Two unequal rooms joined by two doors

The hard box 0 < x < 16, 0 < y < 10 has a thin hard wall at x = 11, open for 0 < y < 2 and 3 < y < 7. Bound the lowest levels of the continuum −∇².

Bounds, including those on the lowest level's shift, are rounded outwards (lower ones down, upper ones up). Gaps, percentages and the shift come from the printed numbers.

Without the wall, the first levels are 89π²/6400 = 0.1372 and 41π²/1600 = 0.2529. With the doors shut, the first is 221π²/12100 = 0.180263. At energy E, the mode sin qy with q = mπ/10 has κ = √(q² − E), and with unit value at the wall and zero at both ends, its slope drops there by D = κ(coth 11κ + coth 5κ).

Weinstein's method lowers the levels by relaxing ψ = 0 on the wall to the single condition ∫gψ dy = 0. Take g = 5 on (2, 2.25), 4 on (2.25, 2.75), 10 on (2.75, 3), 12 on (7, 7.25) and 2 on (7.25, 10), so that G = ∫g sin qy dy = [5 cos(2q) − cos(9q/4) + 6 cos(11q/4) − 10 cos(3q) + 12 cos(7q) − 10 cos(29q/4) − 2 cos(10q)]/q. At E = 0.167:

m | κ | D | G | G²/D ≤
1 | 0.26135i | −0.8858 | 8.7362 | −86.16
2 | 0.47727 | 0.9627 | −0.961 | 0.96
3 | 0.8493 | 1.699 | 8.7624 | 45.20
4 | 1.1883 | 2.377 | −2.314 | 2.26
5 | 1.5167 | 3.033 | −5.220 | 8.99
6 | 1.840 | 3.680 | −3.071 | 2.57
7 | 2.161 | 4.322 | −2.339 | 1.27
8 | 2.480 | 4.960 | −1.545 | 0.49
9 | 2.7977 | 5.595 | 6.803 | 8.28
10 | 3.115 | 6.230 | 0.994 | 0.16

The later terms add at most 10.46, for a total of at most −5.52. A negative total means that the constraint removes the one level below E, so λ₁ ≥ 0.167. From above, let ψ solve −∇²ψ = Eψ in each room. Across the doors it is piecewise linear, with 0 at the ends and 1 at 1, 1 at 1.5, 4 at 3.5, 6 at 5 and 4 at 6.5. Its transform is F = [sin(q) + 2 sin(3q/2) − 2 sin(2q) − 8 sin(3q) + 20/3 sin(7q/2) + 8/3 sin(5q) + 20/3 sin(13q/2) − 8 sin(7q)]/q². At E = 0.17:

m | κ | D | F | F²D ≤
1 | 0.267028i | −1.2248 | 16.6563 | −339.7
2 | 0.4741 | 0.9566 | 0.769 | 0.6
3 | 0.8475 | 1.695 | −9.9232 | 167.0
4 | 1.187 | 2.374 | 1.062 | 2.7
5 | 1.5157 | 3.031 | 4.723 | 67.7
6 | 1.8393 | 3.679 | 0.772 | 2.2
7 | 2.160 | 4.320 | 1.645 | 11.7
8 | 2.479 | 4.958 | 0.208 | 0.3
9 | 2.797 | 5.594 | −2.080 | 24.3
10 | 3.1144 | 6.229 | −0.203 | 0.3

The later terms add at most 42.8, for a total of at most −20.1. This has the sign of ∫|∇ψ|² − Eψ², so λ₁ ≤ 0.17. With several functions of each kind the sums become matrices, whose negative eigenvalues count the levels. The first row below starts afresh, with a constant g on each piece of wall and a single hat function in each door, and later rows subdivide these, most finely near the wall's tips.

functions g, ψ | λ₁ | λ₂ | λ₃ | λ₄ | λ₁'s gap/shift | time
2, 2 | 0.1650 to 0.1721 | 0.317 to 0.361 | 0.4487 to 0.4531 | 0.4723 to 0.4759 | 61% | 0.1 s
8, 8 | 0.16811 to 0.16910 | 0.3346 to 0.3407 | 0.4500 to 0.4507 | 0.4733 to 0.4739 | 8.5% | 0.2 s
16, 17 | 0.16843 to 0.16867 | 0.3364 to 0.3379 | 0.4502 to 0.4504 | 0.4735 to 0.4737 | 2.1% | 0.2 s
34, 34 | 0.168531 to 0.168555 | 0.3370 to 0.3373 | 0.4503 to 0.4504 | 0.4735 to 0.4737 | 0.21% | 0.4 s

The shift of λ₁ from the shut room is 0.01170 to 0.01174, and the table divides by the first. That is 27% of what removing the wall would give, with 60% of it open.